Frustrating spins 1/2 on an 11-site fragment of the kagome lattice

All 11 sites have spin s = 1/2. H = Σ J Sᵢ·Sⱼ over 14 bonds:
J = 1 on 1–2, 2–3, 2–7, 3–8, 4–5, 4–8, 5–6, 5–9, 8–10, 8–11
J = x on 1–7, 3–4, 6–9, 10–11
As x rises from 0, bound the first point x* at which the ground state's total spin changes.

Bounds are rounded outwards (lower ones down, upper ones up), and the intercepts and slopes of the states' lines are rounded up. Percentages come from the printed bounds.

Write H = A + xB. For x ≤ 0, Lieb–Mattis applies to the sublattices {1,3,4,6,7,9,10,11} and {2,5,8}, of spins 8×1/2 = 4 and 3×1/2 = 3/2, so S = 5/2. Let E be the lowest energy with S = 5/2, and F that of the other 5 sectors. Certified diagonalization (<0.1 s) gives, at x = 0:
S | multiplets | energy ≥ | slope ⟨B⟩ ≤
1/2 | 132 | −3.658 | 0.634
3/2 | 165 | −3.809 | 0.855
5/2 | 110 | −3.920 | 0.956
7/2 | 44 | −2.082 | 0.972
9/2 | 10 | −0.114 | 1.001
11/2 | 1 | 2.499 | 1.001

Split B into solvable pieces:
  S₁·S₇ ≥ −(1/2)×(1/2 + 1) = −0.75; likewise S₆·S₉
  S₃·S₄ ≥ −(1/2)×(1/2 + 1) = −0.75
  S₁₀·S₁₁ ≥ −(1/2)×(1/2 + 1) = −0.75
So B ≥ −2×0.75 − 0.75 − 0.75 = −3. By Weyl, F ≥ −3.809 − 3x while E's state at x = 0 gives E ≤ −3.919 + 0.956x, so x* ≥ 0.11/3.956 ≥ 0.0278.

E and F are concave, so they lie above their chords and below their states' lines ⟨A⟩ + x⟨B⟩. The spin holds while one of E's lines is under F's chords, and has changed once one of F's lines is under E's chords. A coarse scan first finds the spin changed at x = 1, so start there.
x = 1: E ≥ −2.992 with line −3.877 + 0.887x, and F ≥ −4.119 (S = 1/2) with line −1.818 − 2.299x.
  −3.919 + 0.956x minus F's chord is −0.11 at 0 and 1.156 at 1, so x* ≥ 1×0.11/1.266 ≥ 0.086.
  −1.818 − 2.299x minus E's chord is 2.102 at 0 and −1.125 at 1, so x* ≤ 1×2.102/3.227 ≤ 0.66.
x = 0.5: E ≥ −3.447 with line −3.912 + 0.932x, and F ≥ −3.439 (S = 3/2) with line −3.726 + 0.576x.
  [0, 0.5] is safe: at worst, at 0.5, −3.446 < −3.439.
  −3.912 + 0.932x minus F's chord is −0.007 at 0.5 and 1.139 at 1, so x* ≥ 0.5 + 0.5×0.007/1.146 ≥ 0.503.
  −3.726 + 0.576x minus E's chord is 0.009 at 0.5 and −0.158 at 1, so x* ≤ 0.5 + 0.5×0.009/0.167 ≤ 0.527.
x = 0.54: E ≥ −3.4098 with line −3.9114 + 0.9292x, and F ≥ −3.4159 (S = 3/2) with line −3.7081 + 0.5415x.
  −3.9114 + 0.9292x minus F's chord is −0.0078 at 0.5 and 0.006268 at 0.54, so x* ≥ 0.5 + 0.04×0.0078/0.014068 ≥ 0.5221.
  −3.7081 + 0.5415x minus E's chord is 0.00965 at 0.5 and −0.00589 at 0.54, so x* ≤ 0.5 + 0.04×0.00965/0.01554 ≤ 0.5249.
x = 0.524: E ≥ −3.4246 with line −3.912 + 0.9303x, and F ≥ −3.4246 (S = 3/2) with line −3.7155 + 0.5553x.
  −3.912 + 0.9303x minus F's chord is −0.00785 at 0.5 and 0.0000772 at 0.524, so x* ≥ 0.5 + 0.024×0.00785/0.0079272 ≥ 0.5237.
  −3.7155 + 0.5553x minus E's chord is 0.0000772 at 0.524 and −0.005838 at 0.54, so x* ≤ 0.524 + 0.016×0.0000772/0.0059152 ≤ 0.5243.

So 0.5237 ≤ x* ≤ 0.5243. The width is 0.11% of the lower end, and Weyl's bound reached 5.3% of that end. To first order in x, S = 1/2 would cross at (−3.658 + 3.92)/(0.956 − 0.634) ≈ 0.814. Classical spins start to cant near 0.500. Further diagonalization finds a ground state with S = 3/2 at x = 0.526; S = 1/2 at x = 1, 1.5, 2, 3, 5 and 10.